Energy bounds for the spin-1 XX–Ising chain with bonds from the substitution A → AB, B → BABB

An infinite chain has spins Sₙ of length 1 (ħ = 1). A bond of type A adds 0.75 (SˣₙSˣₙ₊₁ + SʸₙSʸₙ₊₁) to H, and one of type B adds SᶻₙSᶻₙ₊₁. The letters are those of the infinite word that A → AB, B → BABB generates. Bound the ground-state energy per site, e.

Bounds are rounded outwards (lower ones down, upper ones up). Gaps come from the printed bounds.

The word begins ABBABBBABBABBABBBABBBABB. The letter counts transform by [[1, 1], [1, 3]], with leading eigenvalue 2 + √2, so A and B have frequencies (2 − √2)/2 and √2/2. Counting longer words in the substituted ones gives theirs likewise. Share each term equally among the windows of three spins that hold it. H is the sum of the windows' operators, so e is at least the mean of their lowest levels.

bonds | frequency | operator | lowest level
AB | (2 − √2)/2 | 0.375 (Sˣ₁Sˣ₂ + Sʸ₁Sʸ₂) + 0.5 Sᶻ₂Sᶻ₃ | −√34/8 ≈ −0.7289
BA | (2 − √2)/2 | 0.5 Sᶻ₁Sᶻ₂ + 0.375 (Sˣ₂Sˣ₃ + Sʸ₂Sʸ₃) | −√34/8 ≈ −0.7289
BB | −1 + √2 | 0.5 Sᶻ₁Sᶻ₂ + 0.5 Sᶻ₂Sᶻ₃ | −1

So e ≥ −0.8412.

On four spins equal shares give −0.8223. Shares may depend on the word, if they still add up along the chain. These optimized and rounded ones do better:

bonds | frequency | operator | lowest level
ABB | (2 − √2)/2 | 0.25 (Sˣ₁Sˣ₂ + Sʸ₁Sʸ₂) + 0.75 Sᶻ₂Sᶻ₃ | −√11/4 ≈ −0.82916
BAB | (2 − √2)/2 | 0.25 Sᶻ₁Sᶻ₂ + 0.25 (Sˣ₂Sˣ₃ + Sʸ₂Sʸ₃) + 0.25 Sᶻ₃Sᶻ₄ | −√6/4 ≈ −0.61237
BBA | (2 − √2)/2 | 0.75 Sᶻ₂Sᶻ₃ + 0.25 (Sˣ₃Sˣ₄ + Sʸ₃Sʸ₄) | −√11/4 ≈ −0.82916
BBB | (−4 + 3√2)/2 | Sᶻ₂Sᶻ₃ | −1

So e ≥ −0.7864.

On five spins equal shares give −0.8128. These optimized and rounded ones do better:

bonds | frequency | operator | lowest level
ABBA | 3 − 2√2 | 0.2 (Sˣ₁Sˣ₂ + Sʸ₁Sʸ₂) + 0.55 Sᶻ₂Sᶻ₃ + 0.55 Sᶻ₃Sᶻ₄ + 0.2 (Sˣ₄Sˣ₅ + Sʸ₄Sʸ₅) | −3√17/10 ≈ −1.2369
ABBB | (−4 + 3√2)/2 | 0.2 (Sˣ₁Sˣ₂ + Sʸ₁Sʸ₂) + 0.55 Sᶻ₂Sᶻ₃ + 0.5 Sᶻ₃Sᶻ₄ | −(10 + 3√17)/20 ≈ −1.1185
BABB | (2 − √2)/2 | 0.25 Sᶻ₁Sᶻ₂ + 0.15 (Sˣ₂Sˣ₃ + Sʸ₂Sʸ₃) + 0.2 Sᶻ₃Sᶻ₄ | −3√11/20 ≈ −0.4975
BBAB | (2 − √2)/2 | 0.2 Sᶻ₂Sᶻ₃ + 0.2 (Sˣ₃Sˣ₄ + Sʸ₃Sʸ₄) + 0.25 Sᶻ₄Sᶻ₅ | −√113/20 ≈ −0.5315
BBBA | (−4 + 3√2)/2 | 0.5 Sᶻ₂Sᶻ₃ + 0.55 Sᶻ₃Sᶻ₄ + 0.2 (Sˣ₄Sˣ₅ + Sʸ₄Sʸ₅) | −(10 + 3√17)/20 ≈ −1.1185

So e ≥ −0.7850.

From above, cut the chain into blocks in symmetrized ground states, so that cut bonds average to zero. For example, open blocks have ground energies −1.061 for A, −1.000 for B, −2.458 for ABB, −2.264 for BAB and −3.000 for BBB. Optimized cuts give e ≤ −0.512 for blocks of up to 2 spins, −0.707 for 4, −0.729 for 6, −0.745 for 8 and −0.757 for 10. With up to six, the main blocks are BBABB (51% of the spins) and BBB (48%). After 5 substitutions A and B become blocks of 232 and 560 spins that tile the chain with the frequencies of A and B. On them, matrix-product states of bond dimension 16 have energies of at most −181.13 and −438.27, so the mean energy over the mean length gives e ≤ −0.7823.

In the optimized lower bounds below, each window may pass to the next any operator on their common spins, which can beat the shares printed above. A gap is the distance to −0.7823, as a fraction of |e| ≈ 0.7823.

spins | words | equal shares | gap | optimized | gap | time
3 | 3 | −0.8412 | 7.5% | −0.809 | 3.4% | 0.2 s
4 | 4 | −0.8223 | 5.1% | −0.7844 | 0.27% | 0.6 s
5 | 5 | −0.8128 | 3.9% | −0.7844 | 0.27% | 4 s

Hence −0.7844 ≤ e ≤ −0.7823. The lower bound comes from the optimized windows of four spins in this table, by a separate certificate that is not printed.